Casimir bounds for a Heisenberg magnet on the infinite square lattice of coupled plaquettes

Site i has spin sᵢ and spin vector Sᵢ (ħ = 1), for which its name also stands. Letters name the sites of a cell, subscripts give the cell's coordinates, and H is the sum of h over all translations. Enclose the ground-state energy per cell, e₀, for
  (a) h = a₀₀·b₀₀ + c₀₀·d₀₀ + a₀₀·c₀₀ + b₀₀·d₀₀ + a₁₀·b₀₀ + c₁₀·d₀₀ + a₀₁·c₀₀ + b₀₁·d₀₀, with all spins 2
  (b) h = 3a₀₀·b₀₀ + 3c₀₀·d₀₀ + 3a₀₀·c₀₀ + 3b₀₀·d₀₀ + a₁₀·b₀₀ + c₁₀·d₀₀ + a₀₁·c₀₀ + b₀₁·d₀₀, with all spins 3/2
  (c) h = 4a₀₀·b₀₀ + 4c₀₀·d₀₀ + 4a₀₀·c₀₀ + 4b₀₀·d₀₀ + 5a₁₀·b₀₀ + 5c₁₀·d₀₀ + 5a₀₁·c₀₀ + 5b₀₁·d₀₀, with all spins 1

Bounds are rounded outwards (lower ones down, upper ones up). Percentages come from the rounded numbers as printed.

(a) Giving each term its own lowest eigenvalue, e₀ ≥ −48. Larger blocks can do better, and the addition of angular momenta solves some of them. Translates of a term count as the same term.

If the spins of two groups of sites add up to p ≥ q, the scalar product of their spin vectors is at least −q(p + 1). Allowing stars (a site with some of its neighbours), write h as the sum of the left sides in
  b₀₁·(d₀₀ + a₀₁ + d₀₁ + a₁₁) ≥ −2·9 = −18
  c₁₀·(d₀₀ + a₁₀ + d₁₀ + a₁₁) ≥ −18
So e₀ ≥ −36. Allowing bipartite blocks (two groups with every bond between them) gains nothing.

For an upper bound, take the state, repeated in every cell, with
  a₀₀ᶻ = d₀₀ᶻ = −2, b₀₀ᶻ = c₀₀ᶻ = 2
A bond between separate factors of the state gives ⟨Sᵢᶻ⟩⟨Sⱼᶻ⟩. This gives ⟨h⟩ = (−2)·2 + 2·(−2) + (−2)·2 + 2·(−2) + 2·(−2) + (−2)·2 + 2·(−2) + (−2)·2 = −32.

Hence −36 ≤ e₀ ≤ −32, a gap of 13% of the trial energy's depth below the spectrum's mean (at 0).

(b) Term by term, e₀ ≥ −60.

Allowing stars, write h as the sum of the left sides in
  2a₀₀·(b₀₀ + c₀₀) ≥ −2·(3/2)·4 = −12
  b₀₁·(d₀₀ + a₀₁ + d₀₁ + a₁₁) ≥ −(3/2)·7 = −21/2
  c₁₀·(d₀₀ + a₁₀ + d₁₀ + a₁₁) ≥ −21/2
  2d₀₀·(b₀₀ + c₀₀) ≥ −12
The shared terms add up: 2 + 1 = 3 for a₀₀·b₀₀, a₀₀·c₀₀; 1 + 2 = 3 for b₀₀·d₀₀, c₀₀·d₀₀. So e₀ ≥ −45. Allowing bipartite blocks gains nothing.

For an upper bound, take the state, repeated under the translations (x, y) with x + y even, with
  b₀₂ and d₀₁ + a₀₂ + d₀₂ + a₁₂ (spin 6) coupled to spin 9/2 up, with scalar product −21/2 and ⟨d₀₁ᶻ⟩ = ⟨a₀₂ᶻ⟩ = ⟨d₀₂ᶻ⟩ = ⟨a₁₂ᶻ⟩ = 63/44, ⟨b₀₂ᶻ⟩ = −27/22
  b₁₀ᶻ = c₀₀ᶻ = c₁₀ᶻ = −3/2
In a group of sites at its largest spin p, Sᵢ acts as sᵢ/p times the group's spin, and an inner bond gives sᵢsⱼ. The moments follow from a rule: if spins p and q are coupled to total spin S with Sᶻ = S, the first has the mean z component [S(S+1) + p(p+1) − q(q+1)]/(2S + 2). Two cells give e₀ ≤ [3·(−21/8) + 3·(−3/2)·(63/44) + 3·(63/44)·(−3/2) + 3·(−21/8) − 21/8 + (63/44)·(−3/2) + (−3/2)·(63/44) + (63/44)·(−3/2) + 3·(63/44)·(−3/2) + 3·(−3/2)·(63/44) + 3·(63/44)·(−3/2) + 3·(−3/2)·(63/44) + (−3/2)·(63/44) + (63/44)·(−3/2) + (−3/2)·(63/44) − 21/8]/2 = −399/11 ≤ −36.2727.

Hence −45 ≤ e₀ ≤ −36.2727, a gap of 24% of the trial energy's depth below the spectrum's mean (at 0).

(c) Term by term, e₀ ≥ −72.

Allowing stars, write h as the sum of the left sides in
  a₁₁·(c₁₀ + b₀₁) ≥ −1·3 = −3
  4b₀₁·(d₀₀ + a₀₁ + d₀₁ + a₁₁) ≥ −4·1·5 = −20
  4c₁₀·(d₀₀ + a₁₀ + d₁₀ + a₁₁) ≥ −20
  d₀₀·(c₁₀ + b₀₁) ≥ −3
Here 1 + 4 = 5 for a₀₁·c₀₀, a₁₀·b₀₀; 4 + 1 = 5 for b₀₁·d₀₀, c₁₀·d₀₀. So e₀ ≥ −46. Allowing bipartite blocks gains nothing.

For an upper bound, take the state, repeated under the translations (x, y) with x + y even, with
  d₀₀ + a₀₁ + d₀₁ + a₁₁ (spin 4) and b₀₁ coupled to spin 3 up, with scalar product −5 and ⟨d₀₀ᶻ⟩ = ⟨a₀₁ᶻ⟩ = ⟨d₀₁ᶻ⟩ = ⟨a₁₁ᶻ⟩ = 15/16, ⟨b₀₁ᶻ⟩ = −3/4
  b₁₁ᶻ = c₂₀ᶻ = c₂₁ᶻ = −1
Two cells give e₀ ≤ [4·(15/16)·(−1) + 4·(−1)·(15/16) + 4·(15/16)·(−1) + 4·(−1)·(15/16) + 5·(−1)·(15/16) + 5·(15/16)·(−1) + 5·(−1)·(15/16) + 5·(−5/4) + 4·(−5/4) + 4·(−1)·(15/16) + 4·(15/16)·(−1) + 4·(−5/4) + 5·(−5/4) + 5·(15/16)·(−1) + 5·(−1)·(15/16) + 5·(15/16)·(−1)]/2 = −585/16 = −36.5625.

Hence −46 ≤ e₀ ≤ −36.5625, a gap of 26% of the trial energy's depth below the spectrum's mean (at 0).